Density-matrix conditions for a pentagonal bipyramid in the attractive Hubbard model

The seven sites have one orbital each, and the 15 bonds are 1–2–3–4–5–6, 1–5, 1–6, 1–7, 2–6, 2–7, 3–6, 3–7, 4–6, 4–7 and 5–7. The Hamiltonian is H = −t Σ hᵢⱼ + U Σ nᵢ↑nᵢ↓, where hᵢⱼ = Σσ (c†ᵢσ cⱼσ + h.c.) hops along a bond. Here t = 1 and U = −6, so energies are in units of t.

We bound E₀, the lowest energy of this finite lattice model with six electrons and any spin, by minimizing ⟨H⟩ under conditions that every two-electron density matrix obeys. The dual solutions are verified in interval arithmetic.

Bounds are rounded outwards (lower ones down, upper ones up, after a tiny safety margin that can shift even round values). Gaps, gains and their percentages come from the printed numbers, and those marked ≤ are rounded up.

The one-electron levels are −4.317, −0.618 (twice), 0, 1.618 (twice) and 2.317, so six free electrons close a shell below a gap of 0.618. The best determinant found gives E₀ ≤ −21.622 and a Lanczos vector of spin 0 over 1225 determinants gives E₀ ≤ −22.913, a correlation energy of 1.291.

Averaged over spin rotations and the 20 permutations of the sites that preserve H, the one- and two-electron density matrices have 73 distinct entries, which fix ⟨H⟩ and are tied by ⟨Σnᵢ⟩ = 6 and ⟨c†c(Σnᵢ − 6)⟩ = 0. Condition D asks for ⟨A†A⟩ ≥ 0 for every combination A of products cc, which gives blocks of 28 singlet and 21 triplet pairs. Alone, it lets all 15 electron pairs take the ground state of two electrons with the one-body terms divided by 5. That energy is at least −6.1337 for a singlet and −0.9870 for a triplet, so E₀ ≥ 15×(−6.1337) = −92.0055.

Q does the same for c†c†, and G for c†c less a constant, with 49 charge and 49 spin operators. T1 and T2 ask for ⟨A†A + AA†⟩ ≥ 0 with A made of ccc or of c†cc, in which three-electron terms cancel; T2 has 343 spin-½ and 147 spin-3/2 operators. Symmetry splits the blocks further.

conditions | largest block | seconds | E₀ ≥ | gap/correlation energy
DQ | 14 | 0.04 | −91.135 | 5284%
DG | 21 | 0.1 | −23.397 | 37%
DQG | 21 | 0.1 | −23.375 | 36%
DQG + T1 | 40 | 0.2 | −23.268 | 27%
DQG + T2 terms within a bond | 37 | 0.1 | −23.331 | 32%
DQG + T2 terms on any two sites | 55 | 0.2 | −23.198 | 22%
DQG + T1 + T2 | 124 | 0.9 | −23.026 | 8.8%

The optima found violate the missing conditions by these lowest eigenvalues, for A with a unit vector of coefficients over distinct products of spin orbitals.

optimum | Q (singlet, triplet) | G (charge, spin) | T1 (spin ½, 3/2) | T2 (spin ½, 3/2)
D | −0.47, −0.42 | −2.8, −3.4 | −0.93, −0.78 | −3.4, −3.4
DQ | imposed | −2.0, −2.0 | −0.48, −0.48 | −2.0, −2.1
DG | −0.050, ≥ 0 | imposed | −0.060, −0.013 | −0.083, −0.053
DQG | imposed | imposed | −0.053, −0.012 | −0.093, −0.060
DQG + T1 | imposed | imposed | imposed | −0.040, −0.028

A most violated T2 operator at the DQG optimum has 0.2%, 41.0% and 58.8% of its weight on one, two and three sites. Of the 0.349 that T1 and T2 gain together, T1 alone brings 31% and T2 within bonds 13%. Taking one block out of DQG lowers its unrounded bound by 67.535 for G's spin block, 0.094 for G's charge block, 0.053 for D's singlets, 0.023 for Q's singlets and 0.003 for D's triplets, and by under 0.001 for Q's triplets. Some of the uncertified optimal moments compare with the symmetry-averaged trial state's as follows.

moment | DQ | DQG | all five | trial state
⟨n₁⟩ | 0.867 | 0.990 | 0.972 | 1.012
⟨n₆⟩ | 0.833 | 0.525 | 0.571 | 0.471
⟨n₁↑n₁↓⟩ | 2.155 | 0.419 | 0.406 | 0.423
⟨n₆↑n₆↓⟩ | 2.071 | 0.201 | 0.214 | 0.163
⟨h₁₂⟩ | 0.109 | 0.718 | 0.681 | 0.691
⟨h₁₆⟩ | 0.107 | 0.481 | 0.488 | 0.482
⟨S₁·S₂⟩ | −0.003 | −0.030 | −0.032 | −0.035
⟨S₁·S₆⟩ | −0.003 | −0.016 | −0.019 | −0.020
natural occupation 2 | 0.964 | 1.505 | 1.413 | 1.463
natural occupation 3 | 0.964 | 1.505 | 1.413 | 1.463
natural occupation 4 | 0.865 | 0.434 | 0.511 | 0.364
natural occupation 5 | 0.754 | 0.298 | 0.332 | 0.362

As the electron number N varies, the first three rungs give these lower bounds.

N | best determinant | trial spin | E₀ ≤ | DQ | DG | DQG | last gap/correlation energy
2 | −9.51435 | 0 | −10.23932 | −10.23933 | −10.23933 | −10.23933 | ≤0.01%
3 | −11.272 | 1/2 | −12.046 | −20.965 | −13.293 | −13.293 | 161%
4 | −15.774 | 0 | −16.844 | −38.223 | −16.992 | −16.991 | 14%
5 | −17.375 | 1/2 | −18.352 | −61.714 | −20.271 | −20.264 | 196%
6 | −21.622 | 0 | −22.913 | −91.135 | −23.397 | −23.375 | 36%
7 | −22.854 | 1/2 | −23.982 | −126.001 | −26.355 | −26.326 | 208%
8 | −26.913 | 0 | −28.457 | −97.416 | −29.159 | −29.012 | 36%